Solvable potentials from below for a quadratic potential with a 1/r⁴ core in three dimensions

(a) A particle in three dimensions has H = −∇² + V with V = r²/4 + 1/(4r⁴) (ħ²/2m = 1). E₀ < E₁ < … are its levels among radial states. Bound the first levels from below, each by its own solvable potential, and enclose the spacing E₁ − E₀.
(b) E₀ < E₁ < … are its levels with angular momentum ℓ = 3. The rest is as in (a).

Bounds are rounded outwards (lower ones down, upper ones up). Percentages and bounds on E₁ − E₀ come from the rounded numbers as printed.

(a) Here ∇²ψ = ψ″ + 2ψ′/r, with weight r².

By the min–max principle, V ≥ V₀ + C everywhere puts each level at least C above the matching level of V₀. The best V₀ can differ for each n.

Level n = 0. The isotonic potential V₀ = r²/4 + 5/(16r²) has levels eₙ = (1/2)(4n + 7/2). Since
  r⁴(V − V₀ + 1/9) = r⁴/9 − 5r²/16 + 1/4 = (1/9)(r² − 3/2)² + r²/48 ≥ 0
min–max gives E₀ ≥ 7/4 − 1/9 = 59/36.

Level n = 1. With the same comparison to V₀ = r²/4 + 5/(16r²), min–max gives E₁ ≥ 15/4 − 1/9 = 131/36.

Level n = 2. With the same comparison to V₀ = r²/4 + 5/(16r²), min–max gives E₂ ≥ 23/4 − 1/9 = 203/36.

Upper bounds. The eigenvalues of H on any two-dimensional subspace, its Ritz values, lie above E₀ and E₁ in turn. Take φ = r^(6/5) e^(−3r²/10) and the orthogonal χ = (r² − 9/2)φ. Matrix elements are taken as (g, Hh) = ∫(g′h′ + Vgh). Averaging over the normalized φ², ⟨rⁿ⁺²⟩/⟨rⁿ⟩ = (5n + 27)/6, so ⟨1/r⁴⟩ = 36/119, ⟨1/r²⟩ = 6/17, ⟨r²⟩ = 9/2, ⟨r⁴⟩ = 111/4 and ⟨r⁶⟩ = 1739/8. Then
  (φ, Hφ) = ⟨61r²/100 − 36/25 + 36/(25r²) + 1/(4r⁴)⟩ = 549/200 − 36/25 + 216/425 + 9/119 = 8991/4760
  (φ, Hχ) = ⟨61r⁴/100 − 1077r²/200 + 258/25 − 623/(100r²) − 9/(8r⁴)⟩ = 6771/400 − 9693/400 + 258/25 − 1869/850 − 81/238 = 453/952
  (χ, Hχ) = ⟨61r⁶/100 − 933r⁴/100 + 18541r²/400 − 6347/100 + 2691/(100r²) + 81/(16r⁴)⟩ = 106079/800 − 103563/400 + 166869/800 − 6347/100 + 8073/850 + 729/476 = 56809/1904
  ‖χ‖² = ⟨r⁴ − 9r² + 81/4⟩ = 111/4 − 81/2 + 81/4 = 15/2
The Ritz values solve (E − 8991/4760)(E − 56809/14280) = 68403/2265760, so E₀ ≤ 41891/14280 − √((7459/7140)² + 68403/2265760) < 1.88 and E₁ ≤ 41891/14280 + √((7459/7140)² + 68403/2265760) < 4.00.

So 1.63 ≤ E₀ ≤ 1.88 and 3.63 ≤ E₁ ≤ 4.00, which gives 1.75 ≤ E₁ − E₀ ≤ 2.37. Numerically (not certified) the levels are 1.817, 3.919 and 5.989, so the lower bounds 1.63, 3.63 and 5.63 miss by 8.9%, 14% and 17% of the first spacing.

(b) Writing ψ = r³Yf(r), with Y a spherical harmonic, makes f a radial function in 9 dimensions, with ∇²f = f″ + 8f′/r and weight r⁸.

Level n = 0. The isotonic potential V₀ = r²/4 + 701/(10000r²) has levels eₙ = (1/2)(4n + 451/50). Since
  r⁴(V − V₀ + 1/196) = r⁴/196 − 701r²/10000 + 1/4 = (1/196)(r² − 7)² + 93r²/70000 ≥ 0
min–max gives E₀ ≥ 451/100 − 1/196 = 11037/2450.

Level n = 1. With the same comparison to V₀ = r²/4 + 701/(10000r²), min–max gives E₁ ≥ 651/100 − 1/196 = 15937/2450.

Level n = 2. With the same comparison to V₀ = r²/4 + 701/(10000r²), min–max gives E₂ ≥ 851/100 − 1/196 = 20837/2450.

Upper bounds. Take φ = e^(−r²/4) and the orthogonal χ = (r² − 9)φ. Averaging over the normalized φ², ⟨rⁿ⁺²⟩/⟨rⁿ⟩ = n + 9, so ⟨1/r⁴⟩ = 1/35, ⟨1/r²⟩ = 1/7, ⟨r²⟩ = 9, ⟨r⁴⟩ = 99 and ⟨r⁶⟩ = 1287. Then
  (φ, Hφ) = ⟨r²/2 + 1/(4r⁴)⟩ = 9/2 + 1/140 = 631/140
  (φ, Hχ) = ⟨r⁴/2 − 11r²/2 + 1/(4r²) − 9/(4r⁴)⟩ = 99/2 − 99/2 + 1/28 − 9/140 = −1/35
  (χ, Hχ) = ⟨r⁶/2 − 11r⁴ + 125r²/2 + 1/4 − 9/(2r²) + 81/(4r⁴)⟩ = 1287/2 − 1089 + 1125/2 + 1/4 − 9/14 + 81/140 = 8203/70
  ‖χ‖² = ⟨r⁴ − 18r² + 81⟩ = 99 − 162 + 81 = 18
The Ritz values solve (E − 631/140)(E − 8203/1260) = 1/22050, so E₀ ≤ 6941/1260 − √((631/630)² + 1/22050) < 4.5072 and E₁ ≤ 6941/1260 + √((631/630)² + 1/22050) < 6.5104.

So 4.5048 ≤ E₀ ≤ 4.5072 and 6.5048 ≤ E₁ ≤ 6.5104, which gives 1.9976 ≤ E₁ − E₀ ≤ 2.0056. Numerically (not certified) the levels are 4.50709, 6.51020 and 8.51328, so the lower bounds 4.5048, 6.5048 and 8.5048 miss by 0.11%, 0.27% and 0.42% of the first spacing.